Model of an ion on a combination sideband and a blue sideband: fifth level of a sector

A doublet (σz = ±1, σ₊ = σ₋† = |↑⟩⟨↓|) couples to untruncated oscillators a and b. In units of a's quantum,
H = a†a + 0.75b†b + 0.25σz + 0.3(abσ₊ + a†b†σ₋) + 0.2(a†σ₊ + aσ₋).
Enclose the fifth-lowest eigenvalue E among the states that H connects to |0,0,↓⟩ (no quanta in a, none in b).

Bounds are rounded outwards (lower ones down, upper ones up). Gaps and percentage errors come from the printed numbers.

abσ₊ annihilates |0,0,↓⟩, and a†σ₊ and a†b†σ₋ alternately generate |0,0,↓⟩, |1,0,↑⟩, |2,1,↓⟩, |3,1,↑⟩, |4,2,↓⟩, …. In this chain d(n) = ⟨n|H|n⟩ and β(n) = ⟨n−1|H|n⟩², counting sites from 0.
|2j,j,↓⟩: d(2j) = 2j + 0.75j − 0.25 = 2.75j − 0.25, β(2j) = 0.09j(2j).
|2j+1,j,↑⟩: d(2j+1) = (2j+1) + 0.75j + 0.25 = 2.75j + 1.25, β(2j+1) = 0.04(2j+1).
Thus d = −0.25, 1.25, 2.5, 4, 5.25, 6.75, 8, 9.5, … and β = 0, 0.04, 0.18, 0.12, 0.72, 0.2, 1.62, 0.28, ….

For any weight q > 0, a link can lower the energy by at most qψ(n)² + (β/q)ψ(n−1)², by a completed square. So H ≥ diag R, with R(n) = d(n) − q(n) − β(n+1)/q(n+1) and q(0) = 0. For the tail, q(2j) = 0.3(2j) and q(2j+1) = 0.064(2j+1) give
R(2j) = 2.75j − 0.25 − 0.3(2j) − 0.625 = 2.15j − 0.875,
R(2j+1) = 2.75j + 1.25 − 0.064(2j+1) − 0.3(j+1) = 2.322j + 0.886.
Beyond site 8, R(n) ≥ R(10) = 9.875 ≥ x = 5.449, so there the pivots of H − x, eliminated inwards by p(n) = d(n) − x − β(n+1)/p(n+1), are at least q(n). From q(9) = 0.576, rounding down:
p(8): 5.301 − 0.36/0.576 → 4.676
p(7): 4.051 − 2.88/4.676 → 3.435
p(6): 2.551 − 0.28/3.435 → 2.469
p(5): 1.301 − 1.62/2.469 → 0.644
p(4): −0.199 − 0.2/0.644 → −0.51
p(3): −1.449 + 0.72/0.51 → −0.038
p(2): −2.949 + 0.12/0.038 → 0.208
p(1): −4.199 − 0.18/0.208 → −5.065
p(0): −5.699 + 0.04/5.065 → −5.692
With four negative pivots, Sylvester's law of inertia allows at most four levels below x, so E ≥ 5.449.

Cutting the chain after site 8 can only raise each level (Ritz). At x = 5.452, rounding up:
p(8): 5.298 → 5.298
p(7): 4.048 − 2.88/5.298 → 3.505
p(6): 2.548 − 0.28/3.505 → 2.469
p(5): 1.298 − 1.62/2.469 → 0.642
p(4): −0.202 − 0.2/0.642 → −0.513
p(3): −1.452 + 0.72/0.513 → −0.048
p(2): −2.952 + 0.12/0.048 → −0.452
p(1): −4.202 + 0.18/0.452 → −3.803
p(0): −5.702 + 0.04/3.803 → −5.691
Five are negative, so E < 5.452.

Likewise, with more digits and enough sites to converge, for levels 1 to 6:
level | uncoupled | lower | upper
1 | −0.25 | −0.2774 | −0.2773
2 | 1.25 | 1.1417 | 1.1418
3 | 2.5 | 2.5401 | 2.5402
4 | 4 | 3.6429 | 3.6430
5 | 5.25 | 5.4503 | 5.4504
6 | 6.75 | 6.1630 | 6.1631
Levels 5 and 6 stay at least 0.712 apart.

Levels 4 to 6 have the mean spacing D ≈ 1.26. Each row is a separate certificate, whose pivots keep more digits than the worked ones.
last site kept | lower (pivots) | upper (chain cut there) | gap/D | time
4 | 5.23 | 5.69 | 0.37 | 3 ms
5 | 5.37 | 5.56 | 0.15 | 3 ms
6 | 5.401 | 5.456 | 0.044 | 4 ms
7 | 5.4491 | 5.4511 | 0.0016 | 6 ms
9 | 5.4503047 | 5.4503071 | 1.9e-6 | 4 ms
10 | 5.450306289 | 5.450306358 | 5.5e-8 | 5 ms

The uncertified eigenvector's largest weights are 50% on |4,2,↓⟩, 24% on |5,2,↑⟩ and 18% on |3,1,↑⟩, with ⟨a†a⟩ ≈ 4.19, ⟨b†b⟩ ≈ 1.88 and ⟨σz⟩ ≈ −0.144. Second-order perturbation theory about site 4 gives 5.25 + 0.72/1.25 − 0.2/1.5 ≈ 5.693, which is too high by 19% of D.